Ising model on the fcc lattice, with J₁ and Y

The infinite fcc lattice consists of the integer points (x, y, z) with x + y + z even, with metric R² = x² + y² + z². Each site has a spin σ = ±1, and H = Σ J σᵢσⱼ + Σ Y σᵢσⱼσₖσₗ, counting each pair once, with couplings labelled by symmetry class. Y acts on every image of the tetrahedron (0,0,0), (2,0,0), (1,1,0), (1,0,1) (12 per site).

class | R² | example | pairs per site
1 | 2 | (0,0,0) to (1,1,0) | 6

Bound the ground-state energy per site, E₀, for (J₁, Y) = (2, 1), (−3, 1) and (2, −1).

With spatial averages C = ⟨σᵢσⱼ⟩ and U = ⟨σᵢσⱼσₖσₗ⟩, the energy per site is E = 6J₁C₁ + 12YU. An inequality that holds in every state of a small cluster can be averaged over all the cluster's symmetry images. That makes it a linear constraint on these moments in any configuration, periodic or not. Below, a, b, c, … are the values on a cluster's sites, in order, and brackets give the classes of their pairs. Each step adds a constraint that the last optimum violates, and minimizes E again. The steps were picked from a wider search, with the final certificate known.

For (2, 1), E = 12C₁ + 12U. Term by term, E ≥ −24 at the moments (C₁, U) = (−1, −1).
On the equilateral triangle a (0,0,0), b (1,1,0), c (1,0,1) [all pairs in class 1], ⟨(a+b+c)²⟩ = 3 + 6C₁ ≥ 1, as the sum is odd, so L₁ = 1 + 3C₁ ≥ 0. It was −2 at the last optimum; now linear programming gives E ≥ −16 at (−1/3, −1).
On the tetrahedron a (0,0,0), b (2,0,0), c (1,1,0), d (1,0,1), add these lines, whose means follow the arrows:
  ac + ad + bc + bd → 4C₁
  2abcd → 2U
Over 2⁴ states the least sum is −2, so L₂ = 1 + 2C₁ + U ≥ 0. It was −2/3; now E ≥ −12 at (0, −1).
On a (1,−1,0), b (0,0,0), c (2,0,0), d (1,1,0), e (1,0,1), add:
  ab + ac + bd + cd → 4C₁
  2(abce + abde + acde + bcde) → 8U
Over 2⁵ states the least sum is −4, so L₃ = 1 + C₁ + 2U ≥ 0. It was −1; now E ≥ −8 at (−1/3, −1/3).
The certificate is E + 8 = 2L₁ + 6L₃, in which no term is negative. From above, a search of periodic cells suggests σ = −1 only where y ≡ 0 mod 2 (2-site cell, L1₀ order). Per cell 8 of 12 pairs are antiparallel, which matches the optimum, so E₀ = −8.
Relative to the ordering energy (a uniformly random configuration’s energy minus this one’s), 8, the gap went 200%, 100%, 50%, 0, and dropping one constraint reopens it to 50% (L₃). Dropping just L₁ costs nothing. For general couplings the multipliers are 2J₁ − 2Y on L₁ and 6Y on L₃. Varying Y alone, the proof holds for 0 ≤ Y ≤ 2. Below 0 the structure is beaten by σ = −1 only where 2x + z ≡ 0, 1 mod 4 (4-site cell, chalcopyrite-like order), with moments (−1/3, 1/3).

For (−3, 1), E = −18C₁ + 12U. With L₁ to L₃, E ≥ −30 at (1, −1).
On the sites of L₂, add:
  −(ac + ad + bc + bd) → −4C₁
  2abcd → 2U
Over 2⁴ states the least sum is −2, so L₄ = 1 − 2C₁ + U ≥ 0. It was −2; now E ≥ −54/5 at (1/5, −3/5).
On the regular octahedron a (1,0,−1), b (1,−1,0), c (0,0,0), d (2,0,0), e (1,1,0), f (1,0,1), add:
  abcd + abce + abcf + abde + abdf + acde + acef + adef + bcdf + bcef + bdef + cdef → 12U
Over 2⁶ states the least sum is −4, so L₅ = 1 + 3U ≥ 0. It was −4/5; now E ≥ −10 at (1/3, −1/3).
The certificate is E + 10 = 9L₄ + L₅. Take σ = −1 only where z ≡ 0, 1 mod 4 (4-site cell). Per cell 8 of 24 pairs are antiparallel, which matches the optimum, so E₀ = −10.
Relative to the ordering energy, 10, the gap went 200%, 8.0%, 0, and dropping one constraint reopens it to 120% (L₄) or 8.0% (L₅). The simpler choice of σ = +1 everywhere has moments (1, 1), so the certificate's nonzero term is L₅ = 4, and it lies 4 above the lower bound.

For (2, −1), E = 12C₁ − 12U. With L₁ to L₅, E ≥ −16 at (−1/3, 1).
On the sites of L₃, add:
  ab + ac + bd + cd → 4C₁
  −2(abce + abde + acde + bcde) → −8U
Over 2⁵ states the least sum is −4, so L₆ = 1 + C₁ − 2U ≥ 0. It was −4/3; now E ≥ −8 at (−1/3, 1/3).
The certificate is E + 8 = 2L₁ + 6L₆. Take σ = −1 only where 2x + z ≡ 0, 1 mod 4 (4-site cell, chalcopyrite-like order). Per cell 16 of 24 pairs are antiparallel, which matches the optimum, so E₀ = −8.
Relative to the ordering energy, 8, the gap went 100%, 0, and dropping one constraint reopens it to 20% (L₁) or 100% (L₆). As U = 1/3 + (1/6)L₁ − (1/2)L₆, any configuration within ε of E₀ has 1/3 − (1/12)ε ≤ U ≤ 1/3 + (1/12)ε.

The searches whose results were kept took 2 s.